Is there a bond in the 5gπg state of Li₂⁵⁺?

An electron in ℝ³ has H = −½Δ − 3/r_A − 3/r_B in atomic units, with A and B fixed R apart. In ξ = (r_A+r_B)/R and η = (r_B−r_A)/R, the level that becomes 5g in the united atom, 5gπg, has axial angular momentum m = 1, no node in ξ and 3 nodes in η. With its energy E(R), does W = E + 9/R have a well, or dip under its limit at infinite R?

Bounds are rounded outwards (lower ones down, upper ones up), with distances after "good to" rounded up. The percentage and the limit on t come from the printed numbers, and are rounded down.

At large R, 5gπg becomes the antisymmetric pair of n = 3 parabolic states with n₁ = 0, n₂ = 1, at −1/2. There W ≈ −1/2 + 6/R − 9/(2R²) + 3/R³ (uncertified), which repels at long range through the charges 3 and 2 of the fragments.

With E = −2p²/R², 2r_Ar_B(H−E) is the sum of X = −∂(ξ²−1)∂ + 1/(ξ²−1) + p²(ξ²−1) − 6Rξ on ξ > 1 and Y = −∂(1−η²)∂ + 1/(1−η²) + p²(1−η²) on |η| < 1. X's lowest eigenvalue α and Y's fourth β grow with p and cancel at the level, so 5gπg lies above a trial energy exactly when α + β > 0 there. On Laguerre and Legendre series, X and Y are diagonal plus a sum of squares. Dropping the squares beyond a cut gives exact floors under α and β, and zeroing the coefficients beyond it gives ceilings. At R = 14, cuts at N Laguerre and L Legendre terms of the right parity give:
N | L | W ≥ | W ≤ | above −1/2?
2 | 3 | −0.234 | −0.068 | yes
2 | 4 | −0.124 | −0.090 | yes
2 | 5 | −0.097 | −0.092 | yes

By the virial theorem the product RE falls as R grows, with slope −⟨−½Δ⟩. So a floor under E at R keeps W ≥ −1/2 inwards as far as (RE + 9)/(−1/2). From R = 80:
E(80) ≥ −0.539, so RW ≥ 80×(−0.539) + 9 = −34.12, good to 69.
E(69) ≥ −0.545, so RW ≥ 69×(−0.545) + 9 = −28.605, good to 58.
E(58) ≥ −0.554, so RW ≥ 58×(−0.554) + 9 = −23.132, good to 47.
E(47) ≥ −0.566, so RW ≥ 47×(−0.566) + 9 = −17.602, good to 36.
E(36) ≥ −0.587, so RW ≥ 36×(−0.587) + 9 = −12.132, good to 25.
E(25) ≥ −0.628, so RW ≥ 25×(−0.628) + 9 = −6.7, good to 14.
E(14) ≥ −0.736, so RW ≥ 14×(−0.736) + 9 = −1.304, good to 3.
E(3) ≥ −0.783, so RW ≥ 3×(−0.783) + 9 = 6.651, which isn't negative.
These 8 steps (50 ms) prove W ≥ −1/2 for all R ≤ 80. They exclude neither a well above −1/2 nor one beyond 80. The 6/R alone would allow steps of 6/(1/2) ≈ 12; the first is 11, and the shortest but the last 11.

At R = 14, E ≤ −0.7359 lies at least 0.235 under −1/2, which is at least 36.5% of the repulsion 9/14. Multiplying both charges by t and dividing R by t multiplies E by t² and the repulsion by t³, so 5gπg would dip under its limit for t < 0.365.